A donor in a parabolic wire and a parallel magnetic field

The confinement has ω_x = 0.5 and ω_y = 2, and B = 0.5 lies along z. In effective atomic units and without spin, H = ½(p + A)² + 0.125x² + 2y² − 1/r, with A = (−0.4y, 0.1x, 0). Enclose E, the lowest level with odd parity under (x, y) → (−x, −y) and even parity under z → −z, in the 3D continuum.

Bounds, including intermediate ones, are rounded outwards (lower ones down, upper ones up). Gaps and percentages come from the printed numbers.

Expanded, H = H₀ − 1/r with H₀ = ½p² + 0.13x² + 2.08y² + 0.1x p_y − 0.4y p_x. Its normal modes have Ω⁴ − 4.5Ω² + 1 = 0, or Ω = 0.4842 and 2.065, with one quantum of 0.4842 for the odd parity, and motion along z is free. So its spectrum in the sector starts at E₀ ≈ 1.759.

By the diamagnetic inequality, 0.295(p + A)² − 1/r ≥ −0.5/0.59. The rest of H is at least 1.1228, so E ≥ 0.2753. Giving 0.165p² to the attraction puts its level n = 2 at −0.125/0.33. Then H₀ − 0.165p² has Ω⁴ − 3.0414Ω² + 0.43139 = 0, or Ω = 0.38620 and 1.7007, with one quantum of 0.38620 for the odd parity, so it's at least 1.4296. Together, E ≥ 1.0508. From above, the trial function r e^(−λr) with nℓ, m = 2p, −1 has ⟨H⟩ = 0.5λ² − 0.5λ − 0.25 + 6.63/λ², and λ = 2 gives E ≤ 2.4075.

To prove E ≥ ε, show that H − ε has no negative eigenvalue. For a share t of the kinetic energy, write H − ε = [t(p² + λ²)/2 − 1/r] + W. The bracket is diagonal in the Sturmians, which are Coulomb functions with the common exponent λ and ⟨1/r⟩ = 1. Its entries are tλn − 1, with n = radial nodes + ℓ + 1, so only the first few are negative. If W ≥ 0, then W ≥ WP(PWP)⁻¹PW for any projector P (Aronszajn), and with P on a few Sturmians that leaves a finite matrix.

Now P takes all Sturmians with n ≤ N. The upper bound is Rayleigh–Ritz's in the same shells, with its own λ, and both are checked in interval arithmetic.
N | functions | λ | t | lower | upper | gap/binding | seconds, given λ
2 | 2 | 2.2 | 0.19 | 1.11 | 1.83 | 1.4 | 0.01
3 | 4 | 1.7 | 0.25 | 1.154 | 1.69 | 1.0 | 0.01
4 | 10 | 2.5 | 0.142 | 1.177 | 1.39 | 0.41 | 0.02
6 | 28 | 3 | 0.101 | 1.202 | 1.272 | 0.13 | 0.03
8 | 60 | 3 | 0.098 | 1.224 | 1.2494 | 0.049 | 0.03
11 | 140 | 3 | 0.096 | 1.2346 | 1.2424 | 0.015 | 0.07
15 | 336 | 3 | 0.095 | 1.2388 | 1.24009 | 0.0025 | 0.3
17 | 480 | 4 | 0.058 | 1.23941 | 1.23991 | 9.6e-4 | 0.6
With E₀ ≈ 1.7589403, the binding energy obeys 0.51903 ≤ E₀ − E ≤ 0.51954, and relative gaps use its lower end. The earlier lower bounds fall short of the best upper one by 186% (diamagnetic inequality) and 36% (shared kinetic energy).

Keeping only the lowest angular momenta, at N = 11 and the same λ, with t searched afresh:
max ℓ | its weight in ψ at N = 17 (uncertified) | lower | upper
1 | 0.8215 | 1.13 | 1.65
3 | 0.1454 | 1.194 | 1.336
5 | 0.0264 | 1.214 | 1.266
7 | 0.0052 | 1.228 | 1.2475

The best Ritz function's moments (uncertified), with the first trial's in brackets, are ⟨1/r⟩ ≈ 0.641 (1.00), ⟨x²⟩ ≈ 2.25 (0.750), ⟨y²⟩ ≈ 0.248 (0.750), ⟨z²⟩ ≈ 1.54 (0.375) and ⟨L_z⟩ ≈ −0.307 (−1.00).

Other levels, bounded the same way:
sector | level | lower | upper | level − E ≥ | ≤
even m, even in z | 1 | 0.23463 | 0.23466 | −1.00528 | −1.00475

Varying B:
B | E₀ | binding at least | at most
0.175 | 1.751 | 0.5121 | 0.5133
0.35 | 1.754 | 0.5150 | 0.5163
0.5 | 1.759 | 0.51903 | 0.51954
0.7 | 1.769 | 0.5256 | 0.5270